Cutting a 12-site piece of the triangular lattice into fragments: lower bounds in the extended Hubbard model

The sites, with one orbital each, lie on a triangular grid:

   1
 2   3       4
       5   6   7   8
     9  10  11  12

The 19 nearest-neighbour bonds are 1–2–3, 5–6–7–8, 9–10–11–12, 1–3, 3–5, 4–6, 4–7, 5–9, 5–10, 6–10, 6–11, 7–11, 7–12 and 8–12. The Hamiltonian is H = −t Σ hᵢⱼ + U Σ nᵢ↑nᵢ↓ + V Σ (nᵢ − 1)(nⱼ − 1), where hᵢⱼ = Σσ (c†ᵢσ cⱼσ + h.c.) hops along a bond. Here t = −1, U = 6 and V = 3 on the bonds, so energies are in units of |t|.

We bound E₀, the lowest energy of this finite lattice model with 13 electrons, using interacting pieces of at most six sites.

Bounds are rounded outwards (lower ones down, upper ones up, after a tiny safety margin that can shift even round values). Gaps and percentages come from the printed numbers.

From above, the best determinant found gives −4.636 and a Lanczos vector of spin 1/2 over 731,808 determinants gives E₀ ≤ −6.407, with a hopping energy of −15.9. For a lower bound, put xᵢ = nᵢ − 1 and qᵢ = xᵢ²/2. Since Σxᵢ = 1, the on-site terms equal 6Σqᵢ + 3, and any multiple μ(Σxᵢ − 1) can be subtracted. If H is cut into pieces, E₀ is at least the sum of their lowest eigenvalues, each taken over all electron numbers N and spins S (Anderson's bound).

Start with the bonds. Each term is shared equally among those of the 19 pieces that contain it. Here μ = 3, which leaves a constant of 6. Like pieces share a row.

piece | how many | N, S | energy ≥
h₁₂ + 3(q₁ + q₂) − (3/2)(x₁ + x₂) + 3x₁x₂ | 1 | 2, 0 | −2.0001
h₁₃ + 3q₁ + 2q₃ − (3/2)x₁ − x₃ + 3x₁x₃ | 3 | 2, 0 | −2.3430
h₃₅ + 2q₃ + (3/2)q₅ − x₃ − (3/4)x₅ + 3x₃x₅ | 2 | 2, 0 | −2.7476
h₄₆ + 3q₄ + 1.2q₆ − 1.5x₄ − 0.6x₆ + 3x₄x₆ | 3 | 2, 0 | −2.7742
h₅₆ + 1.5q₅ + 1.2q₆ − 0.75x₅ − 0.6x₆ + 3x₅x₆ | 4 | 2, 0 | −3.0001
h₅₉ + (3/2)q₅ + 3q₉ − (3/4)x₅ − (3/2)x₉ + 3x₅x₉ | 2 | 2, 0 | −2.5958
h₅,₁₀ + (3/2)(q₅ + q₁₀) − (3/4)(x₅ + x₁₀) + 3x₅x₁₀ | 2 | 2, 0 | −2.8861
h₆₇ + 1.2(q₆ + q₇) − 0.6(x₆ + x₇) + 3x₆x₇ | 1 | 2, 0 | −3.0932
h₇,₁₂ + 1.2q₇ + 2q₁₂ − 0.6x₇ − x₁₂ + 3x₇x₁₂ | 1 | 2, 0 | −2.8910

So E₀ ≥ 6 − 2.0001 − 3×2.3430 − 2×2.7476 − 3×2.7742 − 4×3.0001 − 2×2.5958 − 2×2.8861 − 3.0932 − 2.8910 = −45.7953. The pieces' ground states disagree: ⟨q₈⟩ is 0.298 in {8, 12} but 0.352 in {7, 8} (the symmetry-averaged trial state has 0.159). Moving a little of a term to the piece where it contributes the higher energy raises the sum.

The next table tunes the shares, then adds a free-electron piece that spans the whole graph (its minimum is −Σ|one-electron levels|), and then lets overlapping pieces trade terms Sᵢ·Sⱼ, xᵢxⱼ and longer hops that cancel in the sum. Each entry has its own tuned μ. A piece that lies inside a larger one is dropped. A linking piece is a bond that those rings miss, with its neighbours if that makes at most six.

pieces | how many | sites in each | equal | tuned | free piece | trades | gap/hopping energy | seconds
bonds | 19 | 2 | −45.80 | −41.98 | −30.70 | −30.70 | 153% | 1.9
stars (a site and its neighbours) | 6 | 4–6 | −10.77 | −7.91 | −7.91 | −7.76 | 8.5% | 14
connected triples | 33 | 3 | −23.67 | −14.45 | −11.75 | −11.62 | 33% | 13
triangles with linking pieces | 9 | 2–3 | −17.53 | −16.05 | −11.89 | −11.88 | 34% | 1.2
connected sets of four | 57 | 4 | −23.88 | −10.25 | −9.94 | −9.60 | 20% | 110
fused triangles (joined in pairs where they share a bond) with linking pieces | 8 | 2–4 | −15.64 | −11.82 | −10.56 | −10.51 | 26% | 1.5

For the stars, the three steps remove 66%, 0% and 3% of the equal shares' gap.

Here is a whole certificate on the stars, with the shares from the column “tuned” rounded. Here μ = 1.14, which leaves a constant of 4.14. A piece's slack is its mean in the trial state less its bound.

piece | copies | N, S | energy ≥ | slack
h₁₂ + h₁₃ + h₂₃ + 0.23h₃₅ + 6(q₁ + q₂) + 4.78q₃ + 1.4q₅ − 1.14(x₁ + x₂) − 0.91x₃ − 0.31x₅ + 3(x₁x₂ + x₁x₃ + x₂x₃) + 1.84x₃x₅ | 1 | 4, 0 | −1.950 | 0.164
0.77h₃₅ + 0.51h₅₆ + 0.83h₅₉ + 0.54h₅,₁₀ + 0.23h₆,₁₀ + 0.32h₉,₁₀ + 1.22q₃ + 3.45q₅ + 0.89q₆ + 3.46q₉ + 0.75q₁₀ − 0.23x₃ − 0.37x₅ − 0.04x₆ − 0.48x₉ − 0.08x₁₀ + 1.16x₃x₅ + 1.61x₅x₆ + 1.99x₅x₉ + 1.5x₅x₁₀ + 0.35x₆x₁₀ + 1.09x₉x₁₀ | 1 | 4, 0 | −2.196 | 0.350
0.71h₄₆ + 0.23h₄₇ + 0.29h₅₆ + 0.05h₅,₁₀ + 0.42(h₆₇ + h₆,₁₁) + 0.31h₆,₁₀ + 0.17h₇,₁₁ + 0.07h₁₀,₁₁ + 2.59q₄ + 0.51q₅ + 3.45q₆ + 0.48q₇ + 0.84q₁₀ + 1.2q₁₁ − 0.41x₄ − 0.2x₅ − 0.63x₆ − 0.07x₇ − 0.18x₁₀ − 0.16x₁₁ + 1.55x₄x₆ + 0.76x₄x₇ + 1.17x₅x₆ + 0.12x₅x₁₀ + 0.91x₆x₇ + 1.25x₆x₁₀ + 1.36x₆x₁₁ + 0.25x₇x₁₁ + 0.86x₁₀x₁₁ | 1 | 6, 0 | −1.610 | 0.275
0.29h₄₆ + 0.77h₄₇ + 0.5h₆₇ + 0.26h₆,₁₁ + h₇₈ + h₈,₁₂ + 0.72h₇,₁₁ + 0.94h₇,₁₂ + 0.78h₁₁,₁₂ + 3.41q₄ + 1.12q₆ + 5.29q₇ + 6q₈ + 2.23q₁₁ + 5.5q₁₂ − 0.73x₄ − 0.38x₆ − 1.03x₇ − 1.14x₈ − 0.66x₁₁ − 1.06x₁₂ + 1.45x₄x₆ + 2.24x₄x₇ + 2.01x₆x₇ + 0.7x₆x₁₁ + 3(x₇x₈ + x₈x₁₂) + 2.19x₇x₁₁ + 2.78x₇x₁₂ + 2.32x₁₁x₁₂ | 1 | 7, 1/2 | −3.725 | 0.237
0.2h₅₆ + 0.17h₅₉ + 0.41h₅,₁₀ + 0.37h₆,₁₀ + 0.13h₆,₁₁ + 0.68h₉,₁₀ + 0.62h₁₀,₁₁ + 0.64q₅ + 0.33q₆ + 2.54q₉ + 4.03q₁₀ + 0.98q₁₁ − 0.26x₅ − 0.1x₆ − 0.66x₉ − 0.85x₁₀ − 0.27x₁₁ + 0.22x₅x₆ + 1.01x₅x₉ + 1.38x₅x₁₀ + 1.2x₆x₁₀ + 0.4x₆x₁₁ + 1.91x₉x₁₀ + 1.63x₁₀x₁₁ | 1 | 4, 0 | −1.828 | 0.326
0.08h₆₇ + 0.09h₆,₁₀ + 0.19h₆,₁₁ + 0.11h₇,₁₁ + 0.06h₇,₁₂ + 0.31h₁₀,₁₁ + 0.22h₁₁,₁₂ + 0.21q₆ + 0.23q₇ + 0.38q₁₀ + 1.59q₁₁ + 0.5q₁₂ + 0.01x₆ − 0.04x₇ − 0.03x₁₀ − 0.05x₁₁ − 0.08x₁₂ + 0.08x₆x₇ + 0.2x₆x₁₀ + 0.54x₆x₁₁ + 0.56x₇x₁₁ + 0.22x₇x₁₂ + 0.51x₁₀x₁₁ + 0.68x₁₁x₁₂ | 1 | 7, 1/2 | −0.761 | 0.171

So E₀ ≥ 4.14 − 1.950 − 2.196 − 1.610 − 3.725 − 1.828 − 0.761 = −7.930. The slacks add up to 1.523, which is this certificate's gap, and 23% of that lies in the piece on {3, 5, 6, 9, 10}. The best entry in the table of all the cuts gives −7.76 ≤ E₀ ≤ −6.407.